Making a bootstrap see the offset charge of a Cooper-pair box with Josephson energy −cos φ + 2 cos 3φ

An island has H = 4(n − g)² + V in units of e²/2C, with V = −cos φ + 2 cos 3φ and offset charge g = 0.3. The phase has period 2π, and n = −i d/dφ counts Cooper pairs, with no cut-off. Bound the ground energy E₀.

Bounds, including those on the charging energy, ε and the shift, are rounded outwards (lower ones down, upper ones up). Gaps and percentages come from the printed numbers.

The charging energy is 4n² − 2.4n + 0.36. With u = exp(iφ), n − g has the same commutators as n, so squares alone can't prove more than the ground energy at g = 0. But charges are integers, which makes P = n(n − 1) nonnegative.

Subtracting
  1.6n(n − 1)
leaves the charging energy 2.4n² − 0.8n + 0.36, which is at least 0.2933 for all real n. Its offset can only raise the energy, so E₀ ≥ 0.2933 + min ε, where ε is the local energy of any exp F under 2.4n² + V. Take
  F = 0.19 cos φ − 0.09 cos 3φ
  ∂F = −0.19 sin φ + 0.27 sin 3φ
  ε = −0.1308 − 0.544 cos φ + 0.16644 cos 2φ + 0.056 cos 3φ − 0.12312 cos 4φ + 0.08748 cos 6φ
A sum of squares proves ε ≥ −0.56, so E₀ ≥ −0.2667. On the charge states −1, 0, 1, 3,
  H = [6.76, −0.5, 0, 0; −0.5, 0.36, −0.5, 1; 0, −0.5, 1.96, 0; 0, 1, 0, 29.16],
and the vector (0.08, 1, 0.28, −0.03) gives E₀ ≤ 0.151.

Level L imposes ⟨O†O⟩ ≥ 0 on products of up to L of V's exponentials, or up to L − 1 and one charge, and ⟨O†PO⟩ ≥ 0 on products of up to L − 1. The duals are checked exactly. The gap is the distance to the best upper bound, relative to the shift E₀(g) − E₀(0) ≈ 0.300.

L | free moments | lower bound without P | with P | gap | seconds
1 | 9 | −0.47 | −0.32 | 1.5 | 0.02
2 | 26 | −0.1778 | 0.1144 | 0.031 | 0.03
3 | 44 | −0.176260 | 0.123740 | 2.0×10⁻⁴ | 0.2
4 | 62 | −0.17625714 | 0.12379863 | 3.2×10⁻⁶ | 0.4

A trial state with |n| ≤ 30 gives E₀ ≤ 0.12379958. At g = 0, the last bound without P and a similar trial state put E₀(0) in [−0.17625714, −0.17625713], so the shift lies in [0.30005576, 0.30005672]. At level 2 the heaviest term with P is about 2.2 O†PO, with O ≈ 1 − 0.1u⁻¹, rounded to tenths and without any smaller terms.

kept at level 3 (selected cases) | lower bound | part of the full gain
no P | −0.1763 | 0%
only ⟨P⟩ ≥ 0 | 0.0136 | 63.3%
⟨O†PO⟩ with up to one exponential | 0.1174 | 97.9%
everything | 0.1237 | 100%

The last optimum without P has ⟨n⟩ = g and ⟨n(n − 1)⟩ = −0.17, which no integer charge allows.

As the offset varies:

g | E₀, from level 3 and a trial state
0.1 | [−0.141123, −0.141110]
0.2 | [−0.037919, −0.037896]
0.4 | [0.3095, 0.3111]
0.5 | [0.4121, 0.4139]